Sharing out the kinetic energy in He₂H₂⁵⁺ as an evenly spaced chain

Nuclei 1–4, of charges 2, 2, 1, 1, are fixed on the z axis at 0, 1, 2 and 3. An electron in ℝ³, at distances r₁, …, r₄ from them, has H = −½Δ − 2/r₁ − 2/r₂ − 1/r₃ − 1/r₄ in atomic units. How well do fragments of fewer than 4 nuclei bound its ground energy E from below?

Bounds are rounded outwards (lower ones down, upper ones up). Gaps, and the percentages of them closed, come from the printed bounds.

The point group is C∞v, and no two sites are equivalent. The distances are
site | to 1 | to 2 | to 3 | to 4
1 | 0 | 1 | 2 | 3
2 | 1 | 0 | 1 | 2
3 | 2 | 1 | 0 | 1
4 | 3 | 2 | 1 | 0

If H is an average of Hamiltonians with charges on fewer sites, E is at least the average of their ground energies, since H's ground state is a trial state for each of these fragments. Single atoms do best with charge 6 each and the weights 1/3, 1/3, 1/6 and 1/6, which gives E ≥ −18. For more sites, a search with linear programs picks weights, and charges in steps of 0.5. Pairs are certified in spheroidal coordinates, larger fragments by Birman–Schwinger.

With nearest-neighbour pairs:
−½Δ − 3/r₁ − 3/r₂ (sites 1 apart) ≥ −8.199, weight 2/3
−½Δ − 3/r₃ − 3/r₄ (sites 1 apart) ≥ −8.199, weight 1/3
The charges add up: (2/3)(3) = 2 on {1}; (2/3)(3) = 2 on {2}; (1/3)(3) = 1 on {3}; (1/3)(3) = 1 on {4}. So E ≥ −(2/3)(8.199) − (1/3)(8.199) ≥ −8.199.

With all pairs:
−½Δ − 3/r₁ − 3/r₂ (sites 1 apart) ≥ −8.199, weight 1/3
−½Δ − 3/r₁ − 3/r₃ (sites 2 apart) ≥ −6.108, weight 1/3
−½Δ − 3/r₂ − 3/r₄ (sites 2 apart) ≥ −6.108, weight 1/3
The charges add up: (1/3)(3) + (1/3)(3) = 2 on {1}; (1/3)(3) + (1/3)(3) = 2 on {2}; (1/3)(3) = 1 on {3}; (1/3)(3) = 1 on {4}. So E ≥ −(1/3)(8.199) − (1/3)(6.108) − (1/3)(6.108) ≥ −6.805.

With triples:
−½Δ − 2/r₁ − 2/r₂ − 1.5/r₃ (sites 1, 2, 1 apart) ≥ −5.592, weight 2/5
−½Δ − 2/r₁ − 2/r₂ − 2/r₃ ≥ −6.099, weight 1/5
−½Δ − 2/r₁ − 2/r₂ − 2.5/r₄ (sites 1, 3, 2 apart) ≥ −5.474, weight 2/5
The charges add up: (2/5)(2) + (1/5)(2) + (2/5)(2) = 2 on {1}; (2/5)(2) + (1/5)(2) + (2/5)(2) = 2 on {2}; (2/5)(1.5) + (1/5)(2) = 1 on {3}; (2/5)(2.5) = 1 on {4}. So E ≥ −(2/5)(5.592) − (1/5)(6.099) − (2/5)(5.474) ≥ −5.647.

All 4 nuclei together, with 20 Sturmian shells each, give −5.6136 ≤ E ≤ −5.6080 in 1.3 s. Gaps are measured from −5.6080.
fragments | site sets tried | lower | gap/(−E) | previous gap closed | added time
atoms | 4 | −18 | 221% | – | –
nearest-neighbour pairs | 3 | −8.199 | 46% | 79% | 0.1 s
all pairs | 6 | −6.805 | 21% | 54% | 0.2 s
triples | 4 | −5.647 | 0.70% | 97% | 4.7 s

By weight, the chosen pairs are 1.67 apart, against 1.67 over all 6 pairs. Searching again without one pair takes −6.805 to −8.845 for {1,2}, −7.303 for {1,3} and −7.303 for {2,4}. The pair bound lets each fragment choose its own state, with these uncertified moments:
state | ⟨−½Δ⟩ | ⟨1/r⟩ at 1 | ⟨1/r⟩ at 2 | ⟨1/r⟩ at 3 | ⟨1/r⟩ at 4
{1,2}, charges 3, 3 | 4.27 | 2.08 | 2.08 | – | –
{1,3}, charges 3, 3 | 4.13 | 1.71 | – | 1.71 | –
{2,4}, charges 3, 3 | 4.13 | – | 1.71 | – | 1.71
all 4 | 2.4 | 1.39 | 1.96 | 0.866 | 0.461
On average they pay 4.18 of kinetic energy for 11.0 of attraction, where the real state pays 2.4 for 8.0.

The nuclei repel by at least 9.666, so the −8.199 from nearest-neighbour pairs, unlike the atoms' bound, puts this geometry above −2, the energy of He⁺ and 3 distant bare nuclei.